Three qubits on a chain with XX coupling, and one mode with longitudinal coupling

With Pauli matrices X, Y, Z and an untruncated oscillator a, in units of a's quantum,
H = Z₁ + Z₂ + Z₃ − 0.5(X₁X₂ + X₂X₃) + a†a + (0.5(Z₁ + Z₃) − Z₂)(a + a†).
Bound the ground energy E from below, by sums of squares and by constraints on the ground state's moments.

Bounds are rounded outwards (lower ones down, upper ones up). Gaps and percentages come from the printed numbers.

H is real and commutes with Z₁Z₂Z₃ and the relabelling (3 → 1, 1 → 3). A Ritz state with up to 25 quanta gives E ≤ −5.04473835, which is S ≈ 1.92 below the uncoupled level at −3.125. Dropping the square A†A with A = 0.5(Z₁ + Z₃) − Z₂ + a leaves −1.5 + Z₁ + Z₂ + Z₃ − 0.5(X₁X₂ + Z₁Z₃ + X₂X₃) + Z₁Z₂ + Z₂Z₃, so E ≥ −5.1613, a gap of 0.061 S.

Any other squares A†A may be dropped too, if what remains acts on the qubits alone. Letting A combine a, a† and qubit operators of the same symmetry gives −5.0513, closing 94% of that gap. Further terms in A, the best pair first, with the runners-up in brackets:
Z₁Z₃a and Z₁Z₃a†: −5.0447456, 99.99% closed (in their place, the pair with Z₂a would reach about −5.0447456 and that with X₁X₃a −5.0509798).

Allowing every A that is linear in the oscillator is the same as minimizing ⟨H⟩ over moments of degree 2 with all ⟨A†A⟩ ≥ 0, and gives −5.0447397. An eigenstate also has ⟨[H, O]⟩ = 0.
A ground state has ⟨O†[H, O]⟩ ≥ 0 as well, since O cannot lower its energy. One case limits the fourth moment:
O = a²: ⟨Z₁a†²a + Z₃a†²a − 2Z₂a†²a + 2a†²a²⟩ ≤ 0.

In the table O runs over the products whose commutator fits the degree, and ⟨Oᵢ†[H, Oⱼ]⟩ is a positive matrix. A row keeps the bound from a subset of its constraints if that came out higher.
constraints | moments | lower bound | gap/S | time
degree 2: squares | 67 | −5.0447397 | 7.0e-7 | 20 ms
and [H, O] | 67 | −5.04473856 | 1.1e-7 | 30 ms
and O†[H, O] | 67 | −5.04473856* | 1.1e-7 | 0.2 s
degree 4: squares alone | 161 | −5.0447397 | 7.0e-7 | 0.2 s
and O†[H, O] for O = a² | 161 | −5.04473872 | 1.9e-7 | 0.2 s
and [H, O] | 161 | −5.04473845 | 5.2e-8 | 0.1 s
and O†[H, O] | 161 | −5.04473845* | 5.2e-8 | 2 s
*Proved, but the solver was too inaccurate to tell whether these constraints give more.
Squares of degree 4 alone gain nothing, as their quartic terms cannot cancel. The solver's residuals are bounded with the ground state's ‖aᵏψ‖ ≤ 2ᵏ, which follows from taking those powers for O. Maximizing ⟨H⟩ under the last row's constraints gives E ≤ −5.04419 with no trial state.

With ⟨H⟩ held below the Ritz bound, the sixth row encloses these moments of the equal mixture of ground states:
moment | first row's optimum (uncertified) | proved
⟨Z₁⟩ | −0.996 | [−0.9957, −0.9956]
⟨Z₂⟩ | 0.991 | [0.9913, 0.9914]
⟨X₁X₂⟩ | 0.090 | [0.0897, 0.0898]
⟨Z₁a⟩ | −1.980 | [−1.9796, −1.9795]
⟨Z₂a⟩ | 1.972 | [1.9721, 1.9722]
⟨a²⟩ | 3.952 | [3.9516, 3.9517]
⟨a†a⟩ | 3.948 | [3.9483, 3.9484]